Five pairs in 10 random-matrix levels, with a separable coupling

A grain has 10 twofold levels at ε₁, …, ε₁₀ = 0, 1.1, 3, 3.9, 4.1, 4.7, 6.1, 7.1, 7.6, 9. With b_i† creating a pair in level i and n_i = b_i†b_i = 0 or 1, H = Σ 2ε_i n_i − Σ G_ij b_i†b_j, where G_ij = 1.2·ij/100. Bound the lowest energy E of 10 electrons that are all paired (252 states).

Bounds are rounded outwards (lower ones down, upper ones up). Gaps come from the printed numbers.

The best single filling of five levels gives E ≤ 24.2 − 0.66 = 23.54. Second-order perturbation theory lowers that by 0.36²/1.068 + 0.288²/1.36 + 0.42²/3.712 + 0.54²/6.328 + … (25 terms) ≈ 0.547, to 22.993, which the bounds below show to be over E. ⟨H⟩ is linear in the positive matrix P_ij = ⟨b_i†b_j⟩ of trace 5, and a single pair's energies are ≥ −0.02, 2.11, 5.65, 7.00, …, so E ≥ 5·(−0.02) = −0.10. Yang's cap of 5·6/10 = 3 on P's eigenvalues gives E ≥ 3·(−0.02) + 2·2.11 ≥ 4.16.

Projected BCS gives E ≤ 22.240 and diagonalization gives E ≤ 22.225, a gain of 1.315 on the single filling, and gaps are shares of that. Minimizing ⟨H⟩ under more and more conditions that every state obeys (⪰ 0 marks a Gram matrix) gives lower bounds:
(1) P ⪰ 0, ⟨n_i⟩ ≤ 1 and Σ⟨n_i⟩ = 5 (55 moments, 30 ms): E ≥ 18.385, gap 292%. This optimum has |P(1,2)| = 1.00, above √((1 − ⟨n₁⟩)(1 − ⟨n₂⟩)) = √((1 − 1.00)(1 − 1.00)), which (2) forbids.
(2) Holes, ⟨b_i b_j†⟩ ⪰ 0 (55 moments, 20 ms): E ≥ 21.477, gap 57%.
(3) Positive density matrices for all 45 sets of two levels (100 moments, 0.1 s): E ≥ 21.477, no gain to these digits.
(4) ⟨n_i n_j⟩ ⪰ 0 and Σ_j ⟨n_i n_j⟩ = 5⟨n_i⟩ (100 moments, 0.1 s): E ≥ 22.188, gap 2.8%.
(5) The 20 matrices ⟨m b_i†b_j + (1 − m) b_j b_i†⟩ ⪰ 0, with m = n_k or 1 − n_k and i, j ≠ k (100 moments, 0.1 s): E ≥ 22.188, no gain to these digits.
(6) Both halves of (5) separately, with Σ_(k≠i,j) ⟨n_k b_i†b_j⟩ = 4 P_ij for i ≠ j (460 moments, 0.4 s): E ≥ 22.192, gap 2.5%.
At (5), dropping (2) gives 22.181, (3) gives 21.669 and (4) gives 21.999.

Some of the moments at some of these optima (uncertified), beside the trial states':
optimum | (1) | (2) | (4) | projected BCS | diagonalization
⟨n₁⟩ | 1.00 | 1.00 | 1.00 | 1.00 | 1.00
⟨n₂⟩ | 1.00 | 0.99 | 0.99 | 0.99 | 0.99
⟨n₃⟩ | 1.00 | 0.85 | 0.95 | 0.95 | 0.95
⟨n₄⟩ | 0.60 | 0.50 | 0.78 | 0.78 | 0.78
⟨n₅⟩ | 0.61 | 0.50 | 0.69 | 0.68 | 0.68
⟨n₆⟩ | 0.36 | 0.50 | 0.31 | 0.33 | 0.32
⟨n₇⟩ | 0.14 | 0.26 | 0.10 | 0.10 | 0.10
⟨n₈⟩ | 0.11 | 0.16 | 0.07 | 0.07 | 0.07
⟨n₉⟩ | 0.11 | 0.15 | 0.06 | 0.06 | 0.06
⟨n₁₀⟩ | 0.08 | 0.10 | 0.04 | 0.04 | 0.04
P(5,1) | 0.78 | 0.03 | 0.01 | 0.02 | 0.01
P(5,4) | 0.60 | 0.50 | 0.20 | 0.23 | 0.22
P(5,6) | 0.47 | 0.50 | 0.35 | 0.32 | 0.33
P(5,7) | 0.30 | 0.36 | 0.21 | 0.20 | 0.20
P(5,10) | 0.22 | 0.22 | 0.13 | 0.13 | 0.13
P's top eigenvalue | 5.00 | 2.42 | 1.56 | 1.55 | 1.54

In all, E is 22.192 to 22.225, with the lower bound from step (6), whose own certificate isn't printed. Other sectors are bounded by separate runs of step (6) and of the trial states. A single electron added to level 6 blocks it and brings ε = 4.7, for an energy of 27.608 to 27.622, while 5 pairs have 22.192 to 22.225 and 6 have 31.087 to 31.140. The first minus the mean of the other two, an odd–even difference, is 0.925 to 0.983, so an unpaired electron in this level costs energy.